Anharmonic zero-point energy of dichlorofluoroamine

In dimensionless normal coordinates q ∈ ℝ⁶, without rotational and Coriolis terms, model dichlorofluoroamine (SMILES FN(Cl)Cl) by H = Σωᵢ(pᵢ² + qᵢ²)/2 + V₃ + V₄ + 0.03Σqᵢ⁶, with pᵢ = −i∂ᵢ. In cm⁻¹, ω₁ = 842 (N–F stretch), ω₂ = 668 (N–Cl stretch), ω₃ = 609 (N–Cl stretch), ω₄ = 427 (bend), ω₅ = 339 (bend) and ω₆ = 273 (bend), and

V₃ = −61q₁³ + 40q₁²q₃ + 14q₁²q₆ + 15q₁q₃² − 68q₂²q₃ − 28q₂²q₄ − 17q₂²q₆ + 54q₂q₃q₅ + 30q₂q₄q₅ + 20q₂q₅q₆ − 22q₃²q₄ − 11q₃²q₆ − 10q₃q₄² − 14q₃q₄q₆ − 7.5q₄³ − 27q₄q₅² − 5.8q₆³,
V₄ = 6.7q₁⁴ − 5q₁²q₂² − 4.2q₁²q₃² − 0.99q₁²q₄² − 2.8q₁²q₅² + 0.8q₂⁴ + 7.2q₂²q₃² + 10q₂²q₃q₄ + 1.4(q₂²q₄² + q₃²q₄²) + 1.6q₂²q₅² − 1.9q₂²q₆² − 0.65q₃⁴ + 2.3q₃²q₅² + 1.7q₄²q₅² + 0.19q₅⁴ + 0.15q₆⁴.

These are the leading terms, rounded, of a fit to B3LYP/def2-TZVPP gradients, and the sextic wall is added by hand. Bound the lowest eigenvalue E. All claims are about this model, not about experiment.

Bounds, including any figure marked "at least", are rounded outwards (lower ones down, upper ones up), and the threshold for t is rounded up. Widths and percentages come from the printed numbers.

The wall is needed. Without it, the potential along q = t(0, 0, 1, 0, 0, 0) is 304.5t² − 0.65t⁴, negative beyond t = 21.7, so a wave packet moved out there has arbitrarily low energy.

The harmonic ground state has energy 1579, plus ¾(6.7 + 0.8 − 0.65 + 0.19 + 0.15) + ¼(−5 − 4.2 − 0.99 − 2.8 + 7.2 + 2.8 + 1.6 − 1.9 + 2.3 + 1.7) = 5.57 from V₄ and 0.3375 from the wall. So E ≤ 1584.9075. At second order, V₃'s mean slopes lower this by 84²/1684 + 19²/1218 + 49.75²/854 + 15.7²/546 = 7.84, and its three-quantum states by 2.78 (1.10 from q₁³). The result, 1574.29, is no bound.

For polynomials Wᵢ(q), ‖(∂ᵢ + Wᵢ)ψ‖² ≥ 0 says that pᵢ² ≥ ∂ᵢWᵢ − Wᵢ². So E ≥ L if the potential plus Σωᵢ(∂ᵢWᵢ − Wᵢ²)/2 − L is a sum of squares. A semidefinite program finds W and Gram matrices of sizes 50 and 34, which are then made exact and checked. The slack is the distance from L to the best upper bound, 1574.457, relative to the 10.5 by which the harmonic state lies above that.

terms in Wᵢ | coefficients | L | slack | time
linear | 24 | 1083.6 | 4670% | 1.2 s
linear, and qᵢ², qᵢ³ | 34 | 1389.4 | 1760% | 1.0 s
any quadratic (without qᵢ³) | 92 | 1536.1 | 365% | 1.1 s
cubic in qᵢ and one other mode | 132 | 1537.5 | 352% | 1.4 s
any cubic | 268 | 1573.47 | 9.4% | 3.2 s

Ritz's method gives E ≤ 1577.19 with up to 2 quanta (28 states), 1574.48 with up to 4 quanta (210 states), 1574.458 with up to 6 quanta (924 states) and 1574.457 with up to 10 quanta (8008 states).

The last certificate's largest terms are

W₁ ≈ 0.999q₁ − 0.071q₁² − 0.069 + 0.024q₁q₃
W₂ ≈ 0.999q₂ − 0.074q₂q₃ − 0.03q₂q₄ + 0.022q₃q₅
W₃ ≈ 0.999q₃ + 0.033q₁² − 0.03q₂² − 0.028
W₄ ≈ 0.999q₄ − 0.073 − 0.031q₅² − 0.018q₂²
W₅ ≈ 0.998q₅ + 0.074q₂q₃ + 0.057q₂q₄ − 0.04q₄q₅
W₆ ≈ 0.998q₆ − 0.035q₃q₄ − 0.029q₂² − 0.024

To first order, −61q₁³ calls for 3·(−61)/2526 = −0.072 as the coefficient of q₁² in W₁; the optimum has −0.071. The dual program is a relaxation: it minimizes the energy over moments of q that obey just these inequalities. The next table gives the fall in L when one Wᵢ alone is kept linear, and uncertified moments for linear W / cubic W / the best Ritz state.

mode | loss | ⟨q⟩ | ⟨q²⟩ | ⟨q⁴⟩
1 (842) | 76 | 0.053 / 0.100 / 0.099 | 0.754 / 0.518 / 0.516 | 27.72 / 0.63 / 0.82
2 (668) | 57 | 0 | 0.859 / 0.506 / 0.505 | 31.33 / 0.68 / 0.77
3 (609) | 14 | −0.011 / 0.031 / 0.030 | 0.786 / 0.505 / 0.504 | 19.19 / 0.71 / 0.76
4 (427) | 11 | 0.089 / 0.117 / 0.117 | 0.741 / 0.517 / 0.516 | 17.18 / 0.76 / 0.80
5 (339) | 2.5 | 0 | 0.935 / 0.505 / 0.504 | 32.50 / 0.73 / 0.76
6 (273) | 7.1 | 0.079 / 0.058 / 0.058 | 1.003 / 0.507 / 0.507 | 29.71 / 0.77 / 0.77

Of the first row's slack, the second row (one-mode terms) removes 62%, and the fourth (those and pairs of modes) 92%. For this model of dichlorofluoroamine, 1573.47 ≤ E ≤ 1574.457, a width of 0.063% of E. The harmonic value 1579 is too high by at least 4.5, and the second-order one is not excluded. With the wall raised from 0.03, the same methods give [1574.35, 1575.18] (width 0.83) at 0.09 and [1575.9, 1577.7] (width 1.8) at 0.3.

Gaps and ratios use the printed bounds unless stated. Intermediate decimals and uncertified values are each rounded from full precision. The final lower bound is the row 'any cubic', and needs its whole certificate, not just the terms printed.